A two-dimensional donor with Rashba coupling, in an in-plane Zeeman field

In effective atomic units, H = ½p² + 2(σ_xp_y − σ_yp_x) − ½σ_x − 1/r, with Pauli matrices σ. Enclose E, the lowest level with even parity under x → −x combined with σ_x, in the 2D continuum.

Bounds are rounded outwards (lower ones down, upper ones up). Gaps and percentages come from the printed numbers.

Without the attraction, H₀ has the lowest band ½p² − √((2p_y − 0.5)² + (2p_x)²). At its minimum the spin lies along the field, and the energy is E₀ = −2²/2 − 0.5 = −2.5. Below, a label (m, spin) stands for its normalized projection on the mirror sector, so that m = 0 with ↑ has the spinor (|↑⟩ + |↓⟩)/√2.

Absorbing the coupling into a matrix gauge field costs at most (4 + 4)/2, so the diamagnetic inequality gives E ≥ −2 − 4 − 0.5 = −6.5. Giving 0.245p² to the attraction puts its lowest level in this sector, n = 1/2, at −2/0.49. Then the band of H₀ − 0.245p² starts at −2²/1.02 − 0.5 = −451/102. Together, E ≥ −8.504. From above, the trial function e^(−λr) with n, m, spin = 1/2, 0, ↑ has ⟨H⟩ = 0.5λ² − 2λ − 0.5, and λ = 2 gives E ≤ −2.5.

To prove E ≥ ε, show that H − ε has no negative eigenvalue. For a share t of the kinetic energy, write H − ε = [t(p² + λ²)/2 − 1/r] + W. The bracket is diagonal in the Sturmians, which are Coulomb functions with the common exponent λ and ⟨1/r⟩ = 1. Its entries are tλn − 1, with n = radial nodes + |m| + ½, so only the first few are negative. If W ≥ 0, then W ≥ WP(PWP)⁻¹PW for any projector P (Aronszajn), and with P on a few Sturmians that leaves a finite matrix. For one function φ, with w = ⟨s, Wφ⟩ on each Sturmian s, the determinant changes sign, so that one negative eigenvalue is lifted, if ⟨φ, Wφ⟩ + Σw²/(tλn − 1) < 0. Sturmians left out of a table have w = 0.

Take t = 0.38, λ = 3.5 and ε = −6.08. Then the band of H₀ − 0.19p² starts at −2²/1.24 − 0.5 = −231/62. That is at least ε + tλ²/2 = −3.7525, so W ≥ 0. For the single Sturmian φ with n, m, spin = 1/2, 0, ↑,
  Wφ = [1.085/r − 0.045 + 2(σ_xp_y − σ_yp_x) − ½σ_x]φ.
The table has each operator's element between s and φ at λ = 1. By scaling, w is their sum with the weights −0.045/3.5 ≈ −0.0128571, 2 and −0.5/3.5 ≈ −0.142857, plus 1.085 for s = φ.
s (n, m, spin) | overlap | σ_xp_y − σ_yp_x | σ_x | w | tλn − 1 | w²/(tλn − 1)
1/2, 0, ↑ | 1/2 | 0 | 1/2 | 1.0071 | −0.335 | −3.0276
3/2, 0, ↑ | −1/2 | 0 | −1/2 | 0.077857 | 0.995 | 0.00609
3/2, 1, ↓ | 0 | √2/2 | 0 | 1.4142 | 0.995 | 2.0100
The last column and ⟨φ, Wφ⟩ = 1.0071 add up to −0.0044 < 0. That lifts the bracket's only negative entry, so E ≥ −6.08.

A mixture φ = Σ c·s does better, at t = 0.27, λ = 4 and ε = −5.47. Then the band of H₀ − 0.135p² starts at −2²/1.46 − 0.5 = −473/146. That covers ε + tλ²/2 = −3.31. With ⟨X⟩ for ⟨s, Xφ⟩ at λ = 4,
  w = ⟨s, Wφ⟩ = 2.92·n·c − 2.53⟨1⟩ + 2⟨σ_xp_y − σ_yp_x⟩ − 0.5⟨σ_x⟩.
s (n, m, spin) | c | ⟨1⟩ | ⟨σ_xp_y − σ_yp_x⟩ | ⟨σ_x⟩ | w | tλn − 1 | w²/(tλn − 1)
1/2, 0, ↑ | 20 | 2.7500 | −4.9497 | 2.7500 | 10.968 | −0.46 | −261.52
3/2, 0, ↑ | −2 | −3.0000 | 1.2247 | −3.0000 | 2.7794 | 0.62 | 12.460
3/2, 1, ↑ | 0 | 0 | 0 | −2.8415 | 1.4208 | 0.62 | 3.2559
3/2, 1, ↓ | −7 | −2.84151 | 14.8492 | 0 | 6.2274 | 0.62 | 62.549
5/2, 0, ↑ | −1 | −0.12500 | 4.9497 | −0.12500 | 2.9782 | 1.7 | 5.2175
5/2, 1, ↑ | 0 | 0 | 0 | 2.1405 | −1.0703 | 1.7 | 0.674
5/2, 1, ↓ | 1 | 2.1405 | −2.4495 | 0 | −3.0145 | 1.7 | 5.3454
7/2, 0, ↑ | 0 | 0.37500 | −1.2247 | 0.37500 | −3.5857 | 2.78 | 4.6249
7/2, 1, ↑ | 0 | 0 | 0 | −0.35355 | 0.17678 | 2.78 | 0.0112
7/2, 1, ↓ | 0 | −0.35355 | −1.7321 | 0 | −2.5697 | 2.78 | 2.3753
Here Σ cw = 164.2 and the last column sums to −165.0. Their total is negative, so E ≥ −5.47.

Now P takes all Sturmians with n ≤ N. The upper bound is Rayleigh–Ritz's in the same shells, with its own λ, and both are checked in interval arithmetic.
N | functions | λ | t | lower | upper | gap/binding | seconds, given λ
1/2 | 1 | 3.5 | 0.38 | −6.08 | −2.5 | 1.2 | 0.009
3/2 | 4 | 3 | 0.39 | −5.54 | −5.15 | 0.13 | 0.009
5/2 | 9 | 3 | 0.378 | −5.422 | −5.351 | 0.025 | 0.01
9/2 | 25 | 3 | 0.375 | −5.39705 | −5.39552 | 5.3e-4 | 0.01
13/2 | 49 | 3 | 0.375 | −5.396506 | −5.396475 | 1.1e-5 | 0.02
19/2 | 100 | 3 | 0.37 | −5.396495053 | −5.396494964 | 3.1e-8 | 0.02
The binding energy obeys 2.896494964 ≤ E₀ − E ≤ 2.896495053, and relative gaps use its lower end. The earlier lower bounds fall short of the best upper one by 38% (diamagnetic inequality), 107% (shared kinetic energy), 24% (one-function projection) and 2.5% (mixture).

Perturbation theory from −2 adds −0.5 at first order, and −4 (|m| = 1) at second order. Its total, −6.50, is below the best lower bound by 38% of the binding energy.

Keeping only the lowest angular momenta, at N = 13/2 and the same λ, with t searched afresh:
max abs(m) | its weight in ψ at N = 19/2 (uncertified) | lower | upper
0 | 0.6809 | −6.06 | −2.4
1 | 0.3171 | −5.4002 | −5.3881
2 | 0.0019 | −5.396519 | −5.396436
3 | 8.4e-6 | −5.396506 | −5.396475
4 | 3.3e-8 | −5.396506 | −5.396475

The best Ritz function's moments (uncertified), with the first trial's in brackets, are ⟨1/r⟩ ≈ 4.80 (4.00), ⟨r⟩ ≈ 0.394 (0.500), ⟨σ_xp_y − σ_yp_x⟩ ≈ −2.62 (0) and ⟨σ_x⟩ ≈ 0.756 (1.00).

Varying the Zeeman field:
Zeeman field | E₀ | binding at least | at most
0 | −2 | 3.0390 | 3.0391
0.25 | −2.25 | 2.9621 | 2.9622
0.5 | −2.5 | 2.8964 | 2.8965
1 | −3 | 2.7900 | 2.7901
2 | −4 | 2.6410 | 2.6411

The sector's lowest level of H + gσ_x is concave in g, and its slope is the mean ⟨σ_x⟩. So the chords between lower bounds at ±g and E ≤ −5.396494964 enclose that mean.
g | lower at g | lower at −g | mean ≥ | ≤
0.1 | −5.321598233 | −5.472805876 | 0.748 | 0.764
0.01 | −5.388939671 | −5.404064563 | 0.7555 | 0.7570
0.002 | −5.394982843 | −5.398007829 | 0.75606 | 0.75644